Anticommutation bounds for the Kitaev–Ising model on a ring of 9 with one edge capped

With Pauli matrices X, Y, Z on 10 sites, H is the sum of
ZᵢZⱼ − 4XᵢXⱼ on i–j = 1–10, 2–3, 4–5, 6–7, 8–9
ZᵢZⱼ − 4YᵢYⱼ on i–j = 1–2, 3–4
−3ZᵢZⱼ on i–j = 1–9, 2–10, 5–6, 7–8
Bound its lowest eigenvalue E₀.

Bounds, including those on the stars' eigenvalues, are rounded outwards (lower ones down, upper ones up). Percentages come from the printed bounds.

The 18 terms alone give E₀ ≥ −7×1 − 7×4 − 4×3 = −47. If strings P anticommute in pairs, (Σ cP)² = Σ c². Split H into such groups, and add up their minima:
  −4X₁X₁₀ − 3Z₁Z₉ ≥ −5
  −4X₂X₃ − 4Y₁Y₂ − 3Z₂Z₁₀ ≥ −√41
  −4X₄X₅ − 4Y₃Y₄ ≥ −√32
  −4X₆X₇ − 3Z₅Z₆ ≥ −5
  −4X₈X₉ − 3Z₇Z₈ ≥ −5
  the 7 terms left, one by one, ≥ −7
So E₀ ≥ −7×1 − 3×5 − √41 − √32 ≥ −34.060.

Halving some terms between two groups does better:
  −2X₁X₁₀ + Z₁Z₂ ≥ −√5
  −2X₁X₁₀ − 2Y₁Y₂ − 3Z₁Z₉ ≥ −√17
  Z₂Z₃ − 2Y₃Y₄ ≥ −√5
  −4X₂X₃ − 2Y₁Y₂ − 3Z₂Z₁₀ ≥ −√29
  −2X₄X₅ + Z₃Z₄ ≥ −√5
  −2X₄X₅ − 2Y₃Y₄ ≥ −√8
  −4X₆X₇ − 3Z₅Z₆ ≥ −5
  −4X₈X₉ − 3Z₇Z₈ ≥ −5
  the 4 terms left, one by one, ≥ −4
So E₀ ≥ −4×1 − 3×√5 − √17 − √29 − √8 − 2×5 ≥ −33.045.

Or split H into stars, each with half of each of one site's bonds. Their lowest eigenvalues are at least −3.965 for {1,2}, −3.373 for {3,4} and −3.001 for {5…10}, so E₀ ≥ −32.682.

From above, take a stabilizer state with X₁X₁₀ = X₂X₃ = X₄X₅ = X₆X₇ = X₈X₉ = +1 and Z₁Z₁₀ = Z₂Z₃ = Z₄Z₅ = Z₆Z₇ = Z₈Z₉ = −1. The other 8 terms average 0, as each anticommutes with one of these (Z₁Z₂ with X₁X₁₀, Y₁Y₂ with Z₁Z₁₀, Z₃Z₄ with X₂X₃, Y₃Y₄ with Z₂Z₃, Z₁Z₉ with X₁X₁₀, Z₂Z₁₀ with X₁X₁₀, Z₅Z₆ with X₄X₅, Z₇Z₈ with X₆X₇). So E₀ ≤ −5×4 − 5×1 = −25.

Diagonalization certifies −29.66845 ≤ E₀ ≤ −29.66844. Relative to that upper bound, the groups are 11% off, the stars 10% and the stabilizer state 16%. A moment bound minimizes ⟨H⟩ requiring only ⟨O†O⟩ ≥ 0, for O in the span of 1 and:
  the 30 single Paulis (79 moments after symmetry): no gain over −47
  the 18 terms, knowing only which anticommute (Lovász): E₀ ≥ −32.197, 8.5% off
  the terms, with their true products (146 moments): E₀ ≥ −32.164, 8.4% off
  + all strings on a site or bond (512 moments, 0.1 s): E₀ ≥ −30.195, 1.8% off
  + products of touching terms (832 moments, 0.4 s): E₀ ≥ −29.740, 0.24% off
  + products of any two terms (2435 moments, 6 s): E₀ ≥ −29.6685, <0.001% off

Uncertified means of each type of term:
term | Lovász | last relaxation | a ground state
ZZ on 1–10, 2–3, 4–5, … | −0.890 | −0.893 | −0.893
XX | 0.757 | 0.753 | 0.753
ZZ on 1–2, 3–4 | −0.673 | −0.502 | −0.502
YY | 0.507 | 0.437 | 0.437
ZZ on 1–9, 2–10, 5–6, … | 0.601 | 0.469 | 0.469